Handy–Bessis bounds for the well 0.25 exp(2x) − 2 exp(x) + exp(−2x)

A particle on the whole line has H = p² + V, with V = 0.25 exp(2x) − 2 exp(x) + exp(−2x) and ħ = 2m = 1. Bound the lowest level, E₀.

Bounds, including derived ones, are rounded outwards (lower ones down, upper ones up). Widths and widening factors come from the printed numbers.

In z = eˣ the potential is 0.25z² − 2z + z⁻², and a prime is d/dx = z d/dz. The lowest state has no node, so μₜ = ∫zᵗψ dx are the moments of a positive measure. For a test function h, (H − E)h = R with
  R = −h″ + (0.25z² − 2z + z⁻² − E)h.
At E = E₀, ∫Rψ dx = 0. Taking h = zᵗ for any integer t gives
  0.25μₜ₊₂ − 2μₜ₊₁ − [t² + E]μₜ + μₜ₋₂ = 0
With μ₀ = 1, in terms of E, μ₁, μ₋₁ and μ₂,
  μ₋₂ = E + 2μ₁ − 0.25μ₂
  μ₋₃ = 2 − 0.25μ₁ + μ₋₁ + Eμ₋₁
  μ₃ = 4μ₁ + 4Eμ₁ − 4μ₋₁ + 8μ₂
  μ₋₄ = −0.25 + 4E + E² + 8μ₁ + 2Eμ₁ + 2μ₋₁ − μ₂ − 0.25Eμ₂

Their Hankel matrix must be positive, also when weighted by z. Where that fails, some h has R > 0, which the integral above forbids at E₀. At E = −3.2,
  h = z² − 30z + 255 − 200z⁻¹ + 100z⁻²
  h″ = 4z² − 30z − 200z⁻¹ + 400z⁻²
  R = 0.25z⁴ − 9.5z³ + 122.95z² − 626z + 1242 − 670z⁻¹ + 175z⁻² − 200z⁻³ + 100z⁻⁴
R is positive for z > 0, with minimum 1.7 at z ≈ 3.92. As h > 0 too, the local energy E + R/h exceeds E, and E₀ > −3.2 (Barta).
At E = 2,
  h = z³ − 70z² + 1600z − 11400 + 10700z⁻¹ − 3000z⁻² + 300z⁻³
  h″ = 9z³ − 280z² + 1600z + 10700z⁻¹ − 12000z⁻² + 2700z⁻³
  R = 0.25z⁵ − 19.5z⁴ + 529z³ − 5630z² + 20676z + 580 − 24425z⁻¹ + 6000z⁻² + 7400z⁻³ − 3000z⁻⁴ + 300z⁻⁵
R is positive for z > 0, with minimum 400 at z ≈ 9.25. Here h changes sign at z ≈ 0.659 and 11.0. Kept only where h < 0, so that hR < 0, the test function is a trial state of energy below E, so E₀ < 2.
The table has the best bounds found as more moments are used, each with an exactly checked h. Diagonalization guides the search for E. The interval's width is relative to the first excitation energy, E₁ − E₀ ≈ 3.46.

moments | matrix size | E₀ | width | seconds
z⁻² to z² | 3 | ≥ −4.0 | — | 0.02
z⁻³ to z³ | 4 | ≥ −4.0 | — | 0.03
z⁻⁴ to z⁴ | 5 | ≥ −3.1 | — | 0.04
z⁻⁵ to z⁵ | 6 | [−3.1, 0.7] | 1.1 | 0.06
z⁻⁶ to z⁶ | 7 | [−2.8, 0.1] | 0.84 | 0.06
z⁻⁷ to z⁷ | 8 | [−2.37, −0.9] | 0.42 | 0.06
z⁻⁸ to z⁸ | 9 | [−2.33, −1.69] | 0.18 | 0.08
z⁻¹⁰ to z¹⁰ | 11 | [−2.06, −1.953] | 0.031 | 0.1
z⁻¹² to z¹² | 13 | [−1.993, −1.976] | 0.0049 | 0.2
z⁻¹⁴ to z¹⁴ | 15 | [−1.9860, −1.9787] | 0.0021 | 0.2
z⁻¹⁶ to z¹⁶ | 17 | [−1.9836, −1.9802] | 9.8×10⁻⁴ | 0.3

With moments from z⁻¹⁰ to z¹⁰: leaving out the matrix weighted by z widens the interval to [−2.23, −1.953], by a factor of 2.6.

E₀ is concave in the coefficient of z² in V, with slope ⟨z²⟩. The same method gives E₀ ≥ −2.1319 at 0.24 and E₀ ≥ −1.8452 at 0.26. The chords to E₀ ≤ −1.9802 at 0.25 put ⟨z²⟩ in [13.5, 15.2], and diagonalization gives 14.3.

Let E* be the lowest level for V = 0.25 exp(2x) − exp(x) + exp(−2x). With test functions h,
  R = −h″ + (0.25z² − z + z⁻² − E)h
  0.25μₜ₊₂ − μₜ₊₁ − [t² + E]μₜ + μₜ₋₂ = 0
  μ₋₂ = E + μ₁ − 0.25μ₂
  μ₋₃ = 1 − 0.25μ₁ + μ₋₁ + Eμ₋₁
  μ₃ = 4μ₁ + 4Eμ₁ − 4μ₋₁ + 4μ₂
At E = −0.2,
  h = z² − 30z + 260 − 140z⁻¹ + 30z⁻²
  h″ = 4z² − 30z − 140z⁻¹ + 120z⁻²
  R = 0.25z⁴ − 8.5z³ + 91.2z² − 271z + 200.5 + 52z⁻¹ + 146z⁻² − 140z⁻³ + 30z⁻⁴
R is positive for z > 0, with minimum 2.9 at z ≈ 2.25. Also h > 0, so E* > −0.2.
At E = 2.6,
  h = z³ − 40z² + 550z − 2630 + 2200z⁻¹ − 600z⁻² + 60z⁻³
  h″ = 9z³ − 160z² + 550z + 2200z⁻¹ − 2400z⁻² + 540z⁻³
  R = 0.25z⁵ − 11z⁴ + 165.9z³ − 943.5z² + 1201z + 4448 − 6755z⁻¹ + 1270z⁻² + 1504z⁻³ − 600z⁻⁴ + 60z⁻⁵
R is positive for z > 0, with minimum 56 at z ≈ 0.735. Here h changes sign at z ≈ 0.575 and 8.18, so E* < 2.6.
Moments from z⁻¹⁶ to z¹⁶ put E* in [0.7483, 0.7514], and E* − E₀ in [2.7285, 2.7350].